Ground-state energy of a 6:1 mixture of point ions with Z = 1 and 8 in 3 dimensions

Classical point ions of the species P and Q, with charges Z = 1 and 8, fill space in the proportions 6:1. The pair energy is Z_i Z_j/r. A rigid background of charge density −1 neutralizes them, so a formula unit takes the volume 14. Bound E₀, the infimum of the energy per formula unit P₆Q over all periodic arrangements, with any cell.

Bounds are rounded outwards (lower ones down, upper ones up). Gaps and other differences come from the printed bounds.

Spread each charge over a ball of radius a. That can only lower the repulsions, and the smeared system's field energy is nonnegative. Undoing the self-energy and the change in the background's attraction leaves −3Z²/(5a) − 2πZa²/5 per particle (Onsager, Lieb and Narnhofer). With one radius for all, the best volume is ΣZ²/ΣZ = 70/14, so a = 1.061 and E₀ ≥ −59.40 (bounds use the unrounded a). It's better to let each cover just the background that it neutralizes, which gives −0.9Z²/a:
species | a | bound per particle | number
P | 0.62035 | −1.45080 | 6
Q | 1.2407 | −46.42537 | 1
The sum is E₀ ≥ −55.131.

Neutral crystals can coexist as thick slabs, and their energies add. The table gives Ewald energies per particle. It has the pure crystals and the best compounds tried (overall or for this composition), whose free parameters are tuned within a range.
formula | structure type | if unmixed | change | value, at most
P | bcc | – | – | −1.44423
Q | bcc | – | – | −46.21538
PQ | rock salt | −23.82981 | −0.054 | −23.88391
PQ | NiAs (c/a = 1.63) | −23.82981 | −0.052 | −23.88212
P₂Q | AlB₂ (c/a = 0.98) | −16.36795 | −0.040 | −16.40793
P₆Q | CaB₆ | −7.84011 | −0.0090 | −7.84908
P₁₃Q | NaZn₁₃ | −4.64217 | −0.0039 | −4.64603
The lowest combination with the right composition is 4 P + P₂Q, with E ≤ −55.0007. Here P₂Q is P6/mmm with a = 2.272 and c/a = 0.984, Q at (0, 0, 0), P at (1/3, 2/3, 1/2). This state is 0.1303 above the better smearing bound. Overlaps account (from unrounded values) for 6.5% (P–P), 4.5% (P–Q) and 15.0% (Q–Q), and field energy for the rest.

More generally, replace each pair energy by a smooth h_ij(r) that is no larger. If the matrix of Fourier transforms ĥ_ij(k) is positive semidefinite, the sum of h over all pairs and self-pairs is a sum of squares over k, so keeping k = 0 alone gives E₀ ≥ [Σ n_i n_j ∫(h_ij − v_ij)/14 − Σ n_i h_ii(0)]/2, where n = 6, 1 and v_ij is the true pair energy. A semidefinite program takes h_ij as a Gaussian-smoothed pair energy plus a polynomial in r² times a Gaussian, and interval arithmetic verifies it. Its dual is the relaxed optimum, a set of neighbour shells (uncertified, and counted only above 0.02 neighbours) that no crystal need have. The uniform balls aren't among these functions, which is why a low degree can do worse. The table has the nearest shell of each kind of pair. Gaps are relative to the size of the upper bound.
method | P around P | Q around P | Q around Q | lower bound | gap | seconds (per Gaussian width)
one radius | – | – | – | −59.40 | 8.0% | –
own radii | – | – | – | −55.131 | 0.24% | –
degree 3 | 16.4 at 1.23 | 37 at 2.32 | – | −55.536 | 0.97% | 0.3
degree 7 | 7.71 at 1.13 | 3.19 at 1.75 | 8 at 2.36 | −55.106 | 0.19% | 0.4
degree 15 | 6.62 at 1.13 | 3.69 at 1.73 | 5.12 at 2.34 | −55.0787 | 0.14% | 0.8
degree 25 | 6.43 at 1.13 | 3.79 at 1.73 | 4.82 at 2.33 | −55.0775 | 0.14% | 1.9
So −55.0775 ≤ E₀ ≤ −55.0007. For comparison, P has 8 P around P at 1.09; P₂Q has 3 P around P at 1.31, 6 Q around P at 1.72 and 2 Q around Q at 2.24.

Do the species mix? For one species with Z = 1 at density 1, the same method proves an energy ε of at least −1.448107 per particle. By scaling, a fully separated state, whatever its crystals, has E ≥ Σ n Z^(5/3) ε ≥ −55.0281, and the pure crystals above give E ≤ −54.8807. No trial state here is below −55.0281, so the bounds only show that mixing saves at most 0.1968 per formula unit.